Thermal correlation of the spin-½ XY antiferromagnet in a field on the triangular lattice at T = 12

The infinite triangular lattice has a site at each integer (x,y). Bonds join sites that differ by (1,0), (0,1) or (1,−1). Each site has Pauli matrices X, Y, Z, and H is the sum of XᵢXⱼ + YᵢYⱼ over bonds and −3 Zᵢ over sites. Bound ⟨X₁X₂⟩, where spin 1 is on the site at (0,0) and spin 2 is on the site at (1,0), in any equilibrium state at temperature T = 12 that has all of H's symmetries.

Bounds are rounded outwards (lower ones down, upper ones up), unless marked "about". Gaps come from the printed numbers.

In equilibrium no local operator a can lower the free energy, which gives the energy–entropy balance ⟨a†[H,a]⟩/T ≥ ⟨a†a⟩ ln(⟨a†a⟩/⟨aa†⟩). The right side is convex, and so at least its tangent (1 + t)⟨a†a⟩ − c⟨aa†⟩ whenever c ≥ eᵗ.

Number the nearby sites 3 = (−1,0), 4 = (0,1), 5 = (0,−1), 6 = (1,−1), 7 = (−1,1), 8 = (2,0), 9 = (1,1), 10 = (2,−1). Then [H, X₁] = −2iZ₁Y₂ − 2iZ₁Y₃ − 2iZ₁Y₄ − 2iZ₁Y₅ − 2iZ₁Y₆ − 2iZ₁Y₇ − 6iY₁ and [H, Z₁] = −2iY₁X₂ − 2iY₁X₃ + 2iX₁Y₂ + 2iX₁Y₃ − 2iY₁X₄ − 2iY₁X₅ + 2iX₁Y₄ + 2iX₁Y₅ − 2iY₁X₆ − 2iY₁X₇ + 2iX₁Y₆ + 2iX₁Y₇, and so on. Symmetry, with complex conjugation, reduces the averages needed below to m₁ = ⟨X₁X₂⟩, m₂ = ⟨Z₁Z₂⟩, m₃ = ⟨X₂X₃⟩ and m₄ = ⟨X₂X₅⟩. Each inequality is scaled to whole numbers.

For a lower bound:
a = X₁X₂ + Y₁Y₂ − Z₁Z₂ has ⟨a†a⟩ = 3 + 4m₁ − 2m₂, ⟨aa†⟩ = 3 + 4m₁ − 2m₂ and ⟨a†[H,a]⟩ = −112m₁ − 16m₃ − 32m₄, and with t = 0, c = 1 gives −7m₁ − m₃ − 2m₄ ≥ 0.
a = X₂ − X₁Z₂ − iY₁ + iZ₁Y₂ has ⟨a†a⟩ = 4 − 4m₂, ⟨aa†⟩ = 4 + 4m₂ and ⟨a†[H,a]⟩ = −48m₁, and with t = 1/4, c = 9/7 gives 1 − 28m₁ + 71m₂ ≥ 0.
a = Z₂ − iX₁Y₂ + iY₁X₂ − Z₁ has ⟨a†a⟩ = 4 − 8m₁ − 4m₂, ⟨aa†⟩ = 4 + 8m₁ − 4m₂ and ⟨a†[H,a]⟩ = 16 − 80m₁ − 16m₂ + 16m₃ + 32m₄, and with t = 1, c = 11/4 gives 13 + 94m₁ − 13m₂ + 4m₃ + 8m₄ ≥ 0.
Added with weights 43, 2, 11, these make 145 + 677m₁ − m₂ + m₃ + 2m₄ ≥ 0. As no m exceeds 1 in size, m₁ ≥ −149/677, about −0.220.

For an upper bound:
a = Z₂ has ⟨a†a⟩ = 1, ⟨aa†⟩ = 1 and ⟨a†[H,a]⟩ = −24m₁, and with t = 0, c = 1 gives −m₁ ≥ 0.
So m₁ ≤ 0.

Imposing this for every a on k connected sites, at 12 equally spaced t up to ±0.6875, with stationarity and positive density matrices on k + 1 sites, is a semidefinite program. Gaps are relative to the size of the last interval's midpoint, −0.0760.
k | shapes of k sites | unknown averages | m₁ ≥ | m₁ ≤ | gap | time
1 | 1 | 3 | −1.000 | 0.001 | 1317% | 0.06 s
2 | 1 | 15 | −0.205 | −0.041 | 216% | 0.1 s
3 | 3 | 98 | −0.105 | −0.047 | 76% | 4 s

At k = 3, the range is [−0.334, 0.636] without the balance inequalities, [−0.223, −0.045] with only the negative t, [−0.108, −0.042] with only the positive t, and [−0.108, −0.046] with four t up to ±0.5625. Leaving out stationarity changes neither end by as much as 0.001. At other temperatures, with the t spaced to suit, it is [−0.023, −0.017] at T = 48, [−0.048, −0.031] at T = 24, [−0.200, −0.057] at T = 6 and [−0.234, −0.051] at T = 3.